A Lovász matrix for six Majorana fermions with six couplings

The γᵢ are Hermitian, with γᵢγⱼ + γⱼγᵢ = 2δᵢⱼ, and act on 8 states, of both fermion parities. A string is a Hermitian product such as iγ₁γ₂, and squares to 1. Enclose the lowest eigenvalue E₀ of
  H = 2iγ₂γ₃ − 2γ₁γ₂γ₃γ₄ + γ₁γ₂γ₄γ₆ − 2γ₁γ₄γ₅γ₆ + γ₂γ₃γ₄γ₅ + 2γ₃γ₄γ₅γ₆

Bounds are rounded outwards (lower ones down, upper ones up). Percentages come from the rounded numbers as printed.

These terms anticommute:
  iγ₂γ₃ with γ₁γ₂γ₄γ₆, γ₃γ₄γ₅γ₆
  γ₁γ₂γ₃γ₄ with γ₁γ₂γ₄γ₆, γ₂γ₃γ₄γ₅
  γ₁γ₂γ₄γ₆ with γ₁γ₄γ₅γ₆
  γ₁γ₄γ₅γ₆ with γ₃γ₄γ₅γ₆
  γ₂γ₃γ₄γ₅ with γ₃γ₄γ₅γ₆
On any set of mutually anticommuting strings P, Σ⟨P⟩² ≤ 1, because the operator Σ⟨P⟩P has the mean Σ⟨P⟩² and squares to that same number. These inequalities can be added with weights. The weighted sets
  3 × {γ₁γ₂γ₃γ₄, γ₂γ₃γ₄γ₅}
  1 × {γ₁γ₂γ₃γ₄, γ₁γ₂γ₄γ₆}
  2 × {γ₁γ₂γ₄γ₆, γ₁γ₄γ₅γ₆}
  4 × {iγ₂γ₃, γ₃γ₄γ₅γ₆}
  2 × {γ₁γ₄γ₅γ₆, γ₃γ₄γ₅γ₆}
add up to 4⟨iγ₂γ₃⟩² + 4⟨γ₁γ₂γ₃γ₄⟩² + 3⟨γ₁γ₂γ₄γ₆⟩² + 4⟨γ₁γ₄γ₅γ₆⟩² + 3⟨γ₂γ₃γ₄γ₅⟩² + 6⟨γ₃γ₄γ₅γ₆⟩² ≤ 12. By Cauchy–Schwarz, with each squared coupling divided by its coefficient in that sum,
  ⟨H⟩² ≤ 12·(4/4 + 4/4 + 1/3 + 4/4 + 1/3 + 4/6) = 52,
so E₀ ≥ −2√13 ≥ −7.2112.

The strings γ₁γ₂γ₄γ₆, iγ₂γ₃, γ₃γ₄γ₅γ₆, γ₂γ₃γ₄γ₅, γ₁γ₂γ₃γ₄ form an odd cycle in which only neighbours anticommute, so such sets need not be optimal. Write H = Σ hₖPₖ, in the order of H's terms. For a real symmetric N ⪰ 0, the operator Σ NₖₗPₖPₗ is a sum of squares, and the entries of anticommuting pairs drop out of it. With Nₖₗ = −hₖhₗ for commuting pairs, take N =
  [8, 4, 0, 4, −2, 2]
  [4, 8, −1, −4, −4, 4]
  [0, −1, 3, 1, −1, −2]
  [4, −4, 1, 8, 2, −2]
  [−2, −4, −1, 2, 3, −1]
  [2, 4, −2, −2, −1, 3]
It is positive semidefinite, since
  xᵀNx = (1/3)(−x₂ + 3x₃ + x₄ − x₅ − 2x₆)² + (1/2)(4x₁ + 2x₂ + 2x₄ − x₅ + x₆)² + (7/6)(2x₂ − 2x₄ − x₅ + x₆)² + (x₂ − x₄ − x₅)².
All cross terms cancel in H² + Σ NₖₗPₖPₗ = 18 + 33. So H² ≤ 51 and E₀ ≥ −√51 ≥ −7.1415.

For an upper bound, start from the state with iγ₂γ₃ = iγ₅γ₆ = −1, iγ₁γ₄ = 1. With c = cos θ and s = sin θ, U = exp(iθG/2) has U†PU = cP + i·sPG if P anticommutes with G. Apply U in turn for
  G = iγ₁γ₃, c₁ = 15/17, s₁ = −8/17
  G = iγ₁γ₅, c₂ = 24/25, s₂ = 7/25
  G = iγ₃γ₆, c₃ = 40/41, s₃ = 9/41
Only products of the fixed strings have nonzero means in the starting state, so ⟨iγ₂γ₃⟩ = −c₁c₃ = −600/697, ⟨γ₁γ₂γ₃γ₄⟩ = c₂c₃ = 192/205, ⟨γ₁γ₂γ₄γ₆⟩ = −c₂s₃ = −216/1025, ⟨γ₁γ₄γ₅γ₆⟩ = c₁c₃ = 600/697, ⟨γ₂γ₃γ₄γ₅⟩ = −s₂c₃ = −56/205, ⟨γ₃γ₄γ₅γ₆⟩ = s₁c₂ = −192/425. This gives ⟨H⟩ = 2·(−600/697) − 2·(192/205) − 216/1025 − 2·(600/697) − 56/205 + 2·(−192/425) ≤ −6.7039.

Hence −7.1415 ≤ E₀ ≤ −6.7039, a gap of 6.5% of the trial energy's depth below the spectrum's mean (at 0). Numerically (uncertified) E₀ ≈ −6.7897, so the lower bound has 80% of the slack.